Rydberg blockade on an 11-site patch of the honeycomb lattice, at detuning Δ = 1.5

11 atoms sit on a triangular grid of spacing 1 (dots are empty):
   .   1   .   .
 .   .   2   .
   3   4   .   5
 .   .   6   7
   8   9   .   .
10   .  11   .
A radius of 1.3 blockades 10 pairs: 1–2, 2–4, 3–4, 4–6, 5–7, 6–7, 6–9, 8–9, 8–10, 9–11. No such pair may be doubly excited. In units of half the Rabi frequency, H = −Σ σˣᵢ − Δk on the allowed configurations, where k counts excited atoms and Δ = 1.5. Bound the lowest energy E₀.

Bounds, including those on Hψ/ψ, ⟨k⟩ and the cliques' levels, are rounded outwards (lower ones down, upper ones up). Widths come from the printed bounds.

Keeping the blockade only inside the cliques {1,2}, {3,4}, {5,7}, {6}, {8,10}, {9,11} enlarges the space, which can only lower the energy. Each clique is then a superatom whose drive grows as √size, with lowest level −(1.5 + √(2.25 + 4×2))/2 > −2.351 and −(1.5 + √(2.25 + 4×1))/2 = −2, so E₀ ≥ −5×2.351 − 2 = −13.755.

Off-diagonal elements are ≤ 0, so E₀ ≥ min Hψ/ψ for any ψ > 0 (Barta). The N(k) configurations with k excitations leave at most F(k) atoms free to be excited. Take ψ = 1.2ᵏ. Then Hψ/ψ (last column) is lowest for an excited set that leaves the most free:
k | N | such a set | its free atoms | F | −k/1.2 − 1.5k − 1.2F ≥
0 | 1 | {} | {1…11} | 11 | −13.2
1 | 11 | {1} | {3…11} | 9 | −13.14
2 | 45 | {1,3} | {5…11} | 7 | −13.07
3 | 87 | {1,3,5} | {6,8,9,10,11} | 5 | −13
4 | 82 | {3,5,6,11} | {1,2,8,10} | 4 | −14.14
5 | 34 | {1,3,5,6,11} | {8,10} | 2 | −14.07
6 | 4 | {1,3,5,6,8,11} | {} | 0 | −14
So this ψ gives E₀ ≥ −14.14. From above, ψ = 1.5ᵏ weights the rows by N×2.25ᵏ ≈ 1, 24.8, 228, 991, 2102, 1961, 519. The unrounded weights give ⟨k⟩ ≥ 4.25296, so E₀ ≤ −(1.5 + 2/1.5)⟨k⟩ ≤ −12.05.

Now let ψ be any function of k. Barta gives E₀ ≥ −13.89 if every ratio r(k) = ψ(k+1)/ψ(k) has F(k)r(k) ≤ 13.89 − 1.5k − k/r(k−1). Rounding each down:
  r(0) = 13.89/11 → 1.262
  r(1) = (13.89 − 1.5 − 1/1.262)/9 → 1.288
  r(2) = (13.89 − 3 − 2/1.288)/7 → 1.333
  r(3) = (13.89 − 4.5 − 3/1.333)/5 → 1.427
  r(4) = (13.89 − 6 − 4/1.427)/4 → 1.271
  r(5) = (13.89 − 7.5 − 5/1.271)/2 → 1.228
and finally 13.89 − 9 − 6/1.228 ≈ 0.0040 ≥ 0. This is a tridiagonal eigenproblem with squared off-diagonals (k+1)F(k) = 11, 18, 21, 20, 20, 12. Rayleigh's upper bound replaces F(k) by its mean (k+1)N(k+1)/N(k), giving 11, 2²×45/11 ≈ 16.4, 3²×87/45 ≈ 17.4, 4²×82/87 ≈ 15.1, 5²×34/82 ≈ 10.4, 6²×4/34 ≈ 4.24.

Or each excited atom brings its own factor:
atoms | neighbours | factor | true occupation ≈
1, 10 | 1: {2} | 1.18 | 0.38
3, 11 | 3: {4} | 1.58 | 0.79
5 | 5: {7} | 1.58 | 0.78
2, 8 | 2: {1,4} | 1.18 | 0.36
7 | 7: {5,6} | 0.74 | 0.01
4, 9 | 4: {2,3,6} | 0.74 | 0.01
6 | 6: {4,7,9} | 1.58 | 0.76
Of the 264 configurations, none is worse than the first of these three:
  none excited, all free: −4×1.18 − 4×1.58 − 3×0.74 ≥ −13.260
  {3,5,6,11} excited, {1,2,8,10} free: −6 − 4/1.58 − 4×1.18 ≥ −13.252
  {1,4,7,9,10} excited, none free: −7.5 − 2/1.18 − 3/0.74 ≥ −13.249
So E₀ ≥ −13.260, against −14.14 with one factor.

Barta's and Rayleigh's bounds, each optimized separately, with parameters counted after symmetry and widths relative to the 3.7425 that driving provably gains below −9:
  ψ(k), from the two tridiagonal eigenvalues (6 parameters): [−13.8877, −12.0926], 48%
  a factor per excited atom (7 parameters): [−13.2384, −12.7389], 13%
  × a function of k (12 parameters): [−13.1143, −12.7392], 10%
  × a factor per free atom (16 parameters): [−12.7920, −12.7422], 1.3%
  × pair factors at distance 2 in the blockade graph (21 parameters): [−12.7742, −12.7423], 0.85%
  eigenvector (all 264 configurations): [−12.7426, −12.7425]

Elsewhere ψ(k) gives [−2.48, −2.39] at Δ = −4, [−8.02, −7.04] at Δ = 0, [−16.25, −14.36] at Δ = 2 and [−120.60, −120.21] at Δ = 20. For large Δ the ends approach −6Δ − 12/Δ and −6Δ − 4.24/Δ.